Local energies for the spin-1 XXZ model on the complete bipartite graph of 2 + 4 sites

The bonds ⟨ij⟩ are 1–3, 1–4, 1–5, 1–6, 2–3, 2–4, 2–5, 2–6. H = Σ J [SᵢˣSⱼˣ + SᵢʸSⱼʸ + Δ SᵢᶻSⱼᶻ], in the sector whose total Sᶻ is N below its maximum. Enclose the lowest eigenvalue E₀ for
  (a) N = 2; J = 2; Δ = 4
  (b) N = 2; J = 2; Δ = 1/2
  (c) N = 2; J = 2; Δ = 0

Bounds are rounded outwards (lower ones down, upper ones up). Percentages come from the rounded numbers as printed.

(a) Turn sites 1 and 2 by π about z, which reverses the sign of the transverse terms (Marshall). Label each site by its number m of steps down from Sᶻ = 1, and write each coefficient as ψ times the root of the product of the binomial coefficients C(2, m). No off-diagonal element is positive, so by Perron–Frobenius some ground state is nonnegative and has every symmetry. Up to the site permutations (3 4 5 6), (1 2) and (3 4), the amplitudes (with their weights) are ψ₁ on 200000 (2), ψ₂ on 110000 (4), ψ₃ on 101000 (32), ψ₄ on 002000 (4), ψ₅ on 001100 (24). The weight w counts the configurations that share an amplitude, times that product. H is symmetric for the squared norm Σ wψ², and ⟨H⟩ = Σ wψ(Hψ)/Σ wψ². On the amplitudes, H acts as
  (Hψ)₁ = −16ψ₃
  (Hψ)₂ = −16ψ₃
  (Hψ)₃ = −ψ₁ − 2ψ₂ + 24ψ₃ − ψ₄ − 6ψ₅
  (Hψ)₄ = −8ψ₃ + 32ψ₄
  (Hψ)₅ = −8ψ₃ + 32ψ₅
The row sums are −16, −16, 14, 24, 24, so E₀ ≥ −16 (Gershgorin).

For any positive ψ, the lowest level is a weighted average of the entry-by-entry ratios Hψ/ψ, as the overlap of ψ with that nonnegative ground state shows. So the least ratio is a lower bound (Barta), while ⟨H⟩ is an upper bound. ψ = (6, 6, 1, 1, 1) gives Hψ = (−16, −16, −1, 24, 24), with ratios of about −2.67, −2.67, −1, 24, 24. The least gives E₀ ≥ −8/3 ≥ −2.6667, and ⟨H⟩ = (−192 − 384 − 32 + 96 + 576)/(72 + 144 + 32 + 4 + 24) = 16/69 ≤ 0.2319.

ψ = (15, 15, 2, 1, 1) gives Hψ = (−32, −32, −4, 16, 16), with ratios of about −2.13, −2.13, −2, 16, 16. The least gives E₀ ≥ −32/15 ≥ −2.1334, and ⟨H⟩ = (−960 − 1920 − 256 + 64 + 384)/(450 + 900 + 128 + 4 + 24) = −448/251 ≤ −1.7848.

ψ = (32, 32, 4, 1, 1) gives Hψ = (−64, −64, −7, 0, 0), with ratios −2, −2, −1.75, 0, 0. The least gives E₀ ≥ −2, and ⟨H⟩ = (−4096 − 8192 − 896)/(2048 + 4096 + 512 + 4 + 24) = −3296/1671 ≤ −1.9724.

Hence −2 ≤ E₀ ≤ −1.9724, a gap of 1.4% of the trial energy's depth below the best unsymmetrized configuration (at 0). Numerically (uncertified) E₀ ≈ −1.9733, so the lower bound has 97% of the slack.

(b) Now
  (Hψ)₁ = −16ψ₃
  (Hψ)₂ = −16ψ₃
  (Hψ)₃ = −ψ₁ − 2ψ₂ + 3ψ₃ − ψ₄ − 6ψ₅
  (Hψ)₄ = −8ψ₃ + 4ψ₄
  (Hψ)₅ = −8ψ₃ + 4ψ₅
The row sums are −16, −16, −7, −4, −4, so E₀ ≥ −16.

ψ = (6, 6, 3, 2, 2) gives Hψ = (−48, −48, −23, −16, −16), with ratios of about −8, −8, −7.67, −8, −8. The least gives E₀ ≥ −8, and ⟨H⟩ = (−576 − 1152 − 2208 − 128 − 768)/(72 + 144 + 288 + 16 + 96) = −604/77 ≤ −7.8441.

ψ = (57, 57, 28, 19, 19) gives Hψ = (−448, −448, −220, −148, −148), with ratios of about −7.86, −7.86, −7.86, −7.79, −7.79. The least gives E₀ ≥ −448/57 ≥ −7.8597, and ⟨H⟩ = (−51072 − 102144 − 197120 − 11248 − 67488)/(6498 + 12996 + 25088 + 1444 + 8664) ≤ −7.8455.

Hence −7.8597 ≤ E₀ ≤ −7.8455, a gap of 0.18% of the trial energy's depth below the best unsymmetrized configuration (at 0). Numerically E₀ ≈ −7.8456, so the lower bound has over 99% of the slack.

(c) Now
  (Hψ)₁ = −16ψ₃
  (Hψ)₂ = −16ψ₃
  (Hψ)₃ = −ψ₁ − 2ψ₂ − ψ₄ − 6ψ₅
  (Hψ)₄ = −8ψ₃
  (Hψ)₅ = −8ψ₃
The row sums are −16, −16, −10, −8, −8, so E₀ ≥ −16.

ψ = (6, 6, 4, 3, 3) gives Hψ = (−64, −64, −39, −32, −32), with ratios of about −10.67, −10.67, −9.75, −10.67, −10.67. The least gives E₀ ≥ −32/3 ≥ −10.6667, and ⟨H⟩ = (−768 − 1536 − 4992 − 384 − 2304)/(72 + 144 + 512 + 36 + 216) = −2496/245 ≤ −10.1877.

ψ = (14, 14, 9, 7, 7) gives Hψ = (−144, −144, −91, −72, −72), with ratios of about −10.29, −10.29, −10.11, −10.29, −10.29. The least gives E₀ ≥ −72/7 ≥ −10.2858, and ⟨H⟩ = (−4032 − 8064 − 26208 − 2016 − 12096)/(392 + 784 + 2592 + 196 + 1176) ≤ −10.1976.

ψ = (80, 80, 51, 40, 40) gives Hψ = (−816, −816, −520, −408, −408), with ratios of about −10.2, −10.2, −10.20, −10.2, −10.2. The least gives E₀ ≥ −51/5 = −10.2, and ⟨H⟩ = (−130560 − 261120 − 848640 − 65280 − 391680)/(12800 + 25600 + 83232 + 6400 + 38400) ≤ −10.1980.

Hence −10.2 ≤ E₀ ≤ −10.1980, a gap of 0.020% of the trial energy's depth below the best unsymmetrized configuration (at 0). Numerically E₀ ≈ −10.19804, so the lower bound has 98% of the slack.